The monomer–dimer gas on the floret pentagonal lattice

The infinite floret pentagonal lattice has sites A to I in each cell (r₁,r₂). The bonds are A–B, A–D, A–I(0,−1), B–E, B–H(1,−1), C–D, C–F(−1,0), C–H(0,−1), D–H, E–F, E–H, F–G, G–H(1,0), G–I, H–I and their translates, where a bare letter means cell 0. Dimers cover bonds, no two sharing a site, with activity z = 1. Bound the pressure p = lim (ln Z)/N per site.

Bounds are rounded outwards (lower ones down, upper ones up). Gaps and percentages come from the printed numbers.

By Heilmann–Lieb the matching polynomial's roots are real, with squares x ≤ 4(6 − 1) = 20. So p is the mean of g(x) = ½ ln(1 + x), whose derivatives alternate in sign. By Godsil, ⟨xᵏ⟩ counts closed walks of length 2k on the tree of self-avoiding paths.

From A or F, the paths of 1, 2, … steps number 3, 6, 21, 51, 96, and the closed walks of 2, 4, … steps 3, 3² + 3×2 = 15, 3³ + 2×3×6 + 3×2² + 21 = 96, then 723 and 6003.
From B, C, D, E, G or I, the paths of 1, 2, … steps number 3, 9, 21, 48, 117, and the closed walks of 2, 4, … steps 3, 3² + 2×2 + 5 = 18, 3³ + 2×3×9 + 2×2² + 5² + 21 = 135, then 1119 and 9762.
From H, the paths of 1, 2, … steps number 6, 12, 24, 66, 156, and the closed walks of 2, 4, … steps 6, 6² + 6×2 = 48, 6³ + 2×6×12 + 6×2² + 24 = 408, then 3570 and 31842.
With six rings of 5 bonds per cell, the mean first departs from that on the tree of all non-reversing paths at k = 5: 34160/3 − 10×6/9 = 11380.

For k = 0, 1, …, the moments mₖ = ⟨xᵏ⟩ begin 1, 10/3, 62/3, 470/3, 3910/3, 11380, 102186, 2803090/3. The means of (20 − x)xᵏ begin 50/3, 46, 770/3, 1830, 44060/3, 125414.

A Gauss, Radau or Lobatto rule replaces the spectrum by a few weighted nodes with the same moments up to order K, fixing none, one or both ends of x's range as nodes. The others are the roots of a polynomial that is orthogonal under the weight which vanishes at those ends. The rule integrates a Hermite interpolant of g, whose remainder has one sign, so rules with a node at 0 give lower bounds and the others upper bounds.
K = 1: Lobatto gives (5/6) g(0) + (1/6) g(20), so p ≥ 0.253.
   Gauss gives g(10/3), so p ≤ 0.734.
K = 2: Radau gives (43/93) g(0) + (50/93) g(31/5), so p ≥ 0.530.
   Radau gives 0.9667 g(69/25) + (43/1293) g(20) ≈ 0.640 + 0.051, so p ≤ 0.691.
K = 3: Lobatto gives 0.4211 g(0) + 0.5717 g(385/69) + 0.007169 g(20) ≈ 0 + 0.5385 + 0.0109, so p ≥ 0.549.
   Gauss, from the roots of 43x² − 395x + 428, gives 0.6887 g(1.255) + 0.3113 g(7.931) ≈ 0.280 + 0.341, so p ≤ 0.621.
K = 4: Radau, from the roots of 107x² − 1245x + 2690, gives 0.2793 g(0) + 0.5060 g(2.867) + 0.2147 g(8.768) ≈ 0 + 0.3422 + 0.2447, so p ≥ 0.586.
   Radau, from the roots of 1216x² − 10515x + 10295, gives 0.6574 g(1.126) + 0.3413 g(7.522) + 0.001312 g(20) ≈ 0.248 + 0.366 + 0.002, so p ≤ 0.616.
K = 5: Lobatto, from the roots of 8236x² − 92649x + 189305, gives 0.26601 g(0) + 0.50255 g(2.6833) + 0.23124 g(8.5660) + 0.00020167 g(20) ≈ 0 + 0.328 + 0.261 + 0.0003, so p ≥ 0.589.
   Gauss, from the roots of 4508x³ − 62365x² + 204385x − 98660, gives 0.4667 g(0.5816) + 0.3609 g(4.121) + 0.1724 g(9.132) ≈ 0.107 + 0.295 + 0.200, so p ≤ 0.602.
K = 6: Radau, from the roots of 49330x³ − 815306x² + 3782435x − 4419745, gives 0.2111 g(0) + 0.4124 g(1.774) + 0.232715 g(5.39828) + 0.14382 g(9.3552) ≈ 0 + 0.21038 + 0.21596 + 0.16809, so p ≥ 0.5944.
   Radau, from the roots of 64560x³ − 867332x² + 2703855x − 1194415, gives 0.445291 g(0.52750) + 0.371297 g(3.8894) + 0.183376 g(9.0177) + 3.58480×10⁻⁵ g(20) ≈ 0.0943 + 0.2946 + 0.2113 + 0.0001, so p ≤ 0.6003.

Gaps are relative to the last row's midpoint, p ≈ 0.597, and some odd K are skipped.
K | p ≥ | p ≤ | gap/p
6 | 0.5944 | 0.6003 | 0.99%
7 | 0.5949 | 0.5980 | 0.52%
8 | 0.5964 | 0.5978 | 0.23%
10 | 0.59675 | 0.59707 | 0.054%
12 | 0.596851 | 0.596933 | 0.014%
14 | 0.596872 | 0.596892 | 0.0034%
These rules and 14 exact moments took 0.5 s. The Mayer series begins 5/3 − 31/6 + 235/9 − 1955/12 ≈ −140.3, with growing terms. Over a range of z, K = 8 gives:
z | p ≥ | p ≤
1/4 | 0.261820 | 0.261830
1/2 | 0.40838 | 0.40855
1 | 0.5964 | 0.5978
2 | 0.8202 | 0.8268
4 | 1.071 | 1.092
10 | 1.428 | 1.485

The covered share of the sites is ρ = ⟨zx/(1 + zx)⟩. Its derivatives in x alternate too, and the rules without the top node are Padé approximants. These are the first few.
ρ ≤ 10z/(3 + 10z) ≤ 0.7693
ρ ≥ 50z/(15 + 93z) ≥ 0.4629
ρ ≤ (430z + 1284z²)/(129 + 1185z + 1284z²) ≤ 0.6598
ρ ≥ (1070z + 5816z²)/(321 + 3735z + 8070z²) ≥ 0.5678
ρ ≤ (45080z + 344154z² + 295980z³)/(13524 + 187095z + 613155z² + 295980z³) ≤ 0.6175
K = 14 gives 0.60058 ≤ ρ ≤ 0.60076. The Bethe approximation, which ignores rings, gives p ≈ 0.59715, and that lies 0.043% of p above the upper bound.